Ground state of 15 particles with the Coulomb repulsion 1/r in a hard-walled disc

15 identical classical particles are confined to the disc ρ ≤ 1 in 2 dimensions. Each of the 105 pairs adds v = 1/r, with r the straight-line distance. Enclose the lowest energy E₀ over all configurations.

Bounds, including the cost of any other n, are rounded outwards (lower ones down, upper ones up). Gaps come from the printed bounds.

The tangent in r² at r = 1.46 gives v ≥ 1.0273 − 0.16067r² (rounded outwards). All points lie in a ball of squared radius 1, so Σ_pairs r² ≤ 225, and E₀ ≥ 71.7. A regular 15-gon at ρ = 1 has the distances 0.416, 0.813, 1.176, 1.486, 1.732, 1.902, 1.989. Unrounded, they give v = 2.405, 1.229, 0.8507, 0.6728, 0.5774, 0.5257, 0.5028, so E₀ ≤ 101.46.

The best of 600 numerical descents (14 mirror lines), with its particles grouped by ρ, and with distances and energies from the unrounded positions:
particles | ρ | azimuths φ (°) | nearest r | Σv within
1 | 0 | – | 1 | 0
14 | 1 | 0 26 51 77 103 129 154 180 206 231 257 283 309 334 | 0.445 | 86.2210
Pairs between rows add 14.0000. The total, verified and rounded up, gives E₀ ≤ 100.2210.

Let K(x, x′) = Σ_m K_m(ρ, ρ′) cos m(φ − φ′). If each K_m is a positive semidefinite form in a few functions of ρ, then Σ_ij K, with i = j included, is a sum of squares. Subtracting it and sharing the one-body terms among the pairs gives E₀ ≥ 105 min [v − 2K(x, x′) + W(x) + W(x′)] with W = −K(x, x)/14. With functions adapted to the trial configuration above, a semidefinite program picks K at sampled positions, and the minimum is then bounded rigorously on small cells that cover all positions. Its dual, the relaxed optimum, is a pair distribution that no configuration need have. The table gives its (uncertified) particle count and mean ρ in zones cut midway between the rows above, omitting zones with under 0.01 and merging neighbours whose means nearly coincide. Gaps are relative to 15a|v′(a)| = 33.7, with a = 0.445 the median nearest distance.
functions for m = 0, 1, … | relaxed optimum | lower bound | gap | seconds
3 1 1 1 | 15 at 1 | 88.3 | 35% | 5.7
4 2 2 1 1 1 | 15 at 1 | 95.56 | 14% | 4.8
5 3 3 2 2 2 1 1 1 1 | 1 at ≈0, 14 at 1 | 99.808 | 1.2% | 7.0
7 5 4 4 4 3 3 2 2 2 1 1 1 1 | 1 at ≈0, 14 at 1 | 100.2133 | 0.023% | 6.3

A harmonic costs nothing on a thin ring where its own sum vanishes. On the trial's largest row, the unrounded angles give Σ_ij cos m(φ − φ′) = 0 for m = 1 to 13. Most of the best kernel's gap of 0.0077 is lost in passing from sampled positions to whole cells.

The number n of particles with ρ < 0.5 is 1 in the trial and 1 in the best kernel's relaxed optimum. Once n is fixed, pairs with two, one or no particles there can have separate minima. For n = 1 a new kernel gives 14 × 0.9482936 + 91 × 0.9553646 ≥ 100.2142. One more kernel is made for n = 0 and one for n = 2 to 15 together (19 s in all), and each n takes the best bound from any kernel, the earlier ones included:
n | E, at least
0 | 101.0221
1 | 100.2142
2 | 100.5888
3 | 101.3221
4 to 15 | 102.1019
Every ground state thus has n = 1, and any other n costs at least 0.36 more. In all, 100.2142 ≤ E₀ ≤ 100.2210, a gap of 0.020% against the tangent's 85%.